Barta's bound for the XXZ model on a 14-site fragment of the face-centred cubic lattice

For 14 spins 1/2, H = Σ (−SᵢˣSⱼˣ − SᵢʸSⱼʸ + SᵢᶻSⱼᶻ) over 21 bonds: 1–5, 1–7, 2–8, 2–10, 3–5, 3–10, 3–11, 3–12, 4–5, 4–6, 4–12, 5–7, 5–12, 5–13, 7–13, 8–10, 8–14, 9–11, 10–11, 10–12, 10–14. Bound the lowest energy E with total Sᶻ = 0, and the step from E to the lowest energy with Sᶻ = 1.

Bounds are rounded outwards (lower ones down, upper ones up) unless marked “about”. Errors and the step's range come from the printed bounds.

Every exchange element is −1/2, though the graph has odd loops, so E ≥ min Hψ/ψ for any ψ > 0 on the 3432 configurations with 7 spins down. If a counts antiparallel bonds, ψ = 1 has Hψ/ψ = 5.25 − a. As a is at most 17 and averages 21×2×7×7/(14×13) = 147/13, −11.75 ≤ E ≤ −6.057.

Take ψ = tᵃ with t = 1.28. Exchanging an antiparallel bond's spins adds −½t^(the change in a) to the diagonal energy. The worst configuration at each a:
a | configurations | down spins of the worst | Hψ/ψ
17 | 2 | {1,3,4,8,9,10,13} | −3.25 − ½(4t⁻¹ + 9t⁻² + 4t⁻³) ≥ −8.513
16 | 16 | {3,5…10} | −2.75 − ½(2 + 6t⁻¹ + 7t⁻² + t⁻³) ≥ −8.469
15 | 90 | {1,6,8,10,11,12,13} | −2.25 − ½(8 + 6t⁻¹ + t⁻²) ≥ −8.899
14 | 304 | {2,3,4,5,7,8,9} | −1.75 − ½(t² + 2t + 6 + 4t⁻¹ + t⁻²) ≥ −8.717
13 | 590 | {1,3,6,8,10,11,13} | −1.25 − ½(5t² + 4 + 4t⁻¹) ≥ −8.909
12 | 704 | {1,3,6,7,8,10,11} | −0.75 − ½(6t² + 2t + 2 + 2t⁻¹) ≥ −8.727
11 | 674 | {1,3,4,5,8,9,12} | −0.25 − ½(2t⁴ + t³ + 2t² + 2t + 1 + 3t⁻¹) ≥ −8.574
10 | 452 | {1,2,4,5,7,8,9} | 0.25 − ½(2t⁴ + t³ + 2t² + 3t + 2) ≥ −8.042
9 | 274 | {1,2,3,6,8,10,11} | 0.75 − ½(2t⁴ + 5t² + 2t) ≥ −7.311
8 | 188 | {1,2,4…8} | 1.25 − ½(2t⁴ + 2t³ + t² + 2t + 1) ≥ −6.131
7 | 90 | {1,3,4,5,6,9,12} | 1.75 − ½(t⁶ + 2t⁴ + t³ + 2t + 1) ≥ −5.962
6 | 28 | {2,3,6,8,9,10,11} | 2.25 − ½(t⁶ + t⁴ + 3t² + t) ≥ −4.389
5 | 14 | {1,3,5,7,9,11,13} | 2.75 − ½(2t⁵ + 2t⁴ + t²) ≥ −4.190
4 | 4 | {1,4,5,6,7,9,13} | 3.25 − ½(t⁶ + t⁴ + t³ + t²) ≥ −2.159
3 | 2 | {1,4,5,6,7,12,13} | 3.75 − ½(2t⁶ + t²) ≥ −1.468
So E ≥ −8.909. Raising t worsens the row a = 13, and lowering it a = 15. Numerically, those values of a hold 22% and 22% of the true state's weight.

For comparison, H is half the sum of the stars of 1, 2, 3, 4 and 6 bonds around every site, with the minima −(1 + 2)/4, −(2 + 2)/4, −(3 + 2)/4, −(4 + 2)/4 and −(6 + 2)/4, so E ≥ ½(−2×0.75 − 4×1 − 4×1.25 − 2×1.5 − 2×2) = −8.75.

The eigenvector certifies −7.62430 ≤ E ≤ −7.62429. Barta's and Rayleigh's bounds, each optimized, with parameters counted after symmetry and errors relative to that upper end:
  tᵃ (1 parameter): −8.902 (17%) and −7.307 (4.2%)
  a factor per bond (9 parameters): −8.022 (5.2%) and −7.499 (1.6%)
  + pairs at distance 2 (21 parameters, 0.2 s): −7.854 (3.0%) and −7.604 (0.27%)
  + all pairs (31 parameters, 0.2 s): −7.784 (2.1%) and −7.6202 (0.054%)
Rayleigh's best t is about 1.465, and at its unrounded value Barta's bound is about −11.6.

With 6 spins down, such functions give [−7.583, −7.3615]. So by them alone the step lies between −7.583 + 7.6202 = 0.0372 and −7.3615 + 7.784 = 0.4225. That sector's eigenvector certifies [−7.36881, −7.36880], and the two eigenvectors narrow the difference to [0.25548, 0.2555].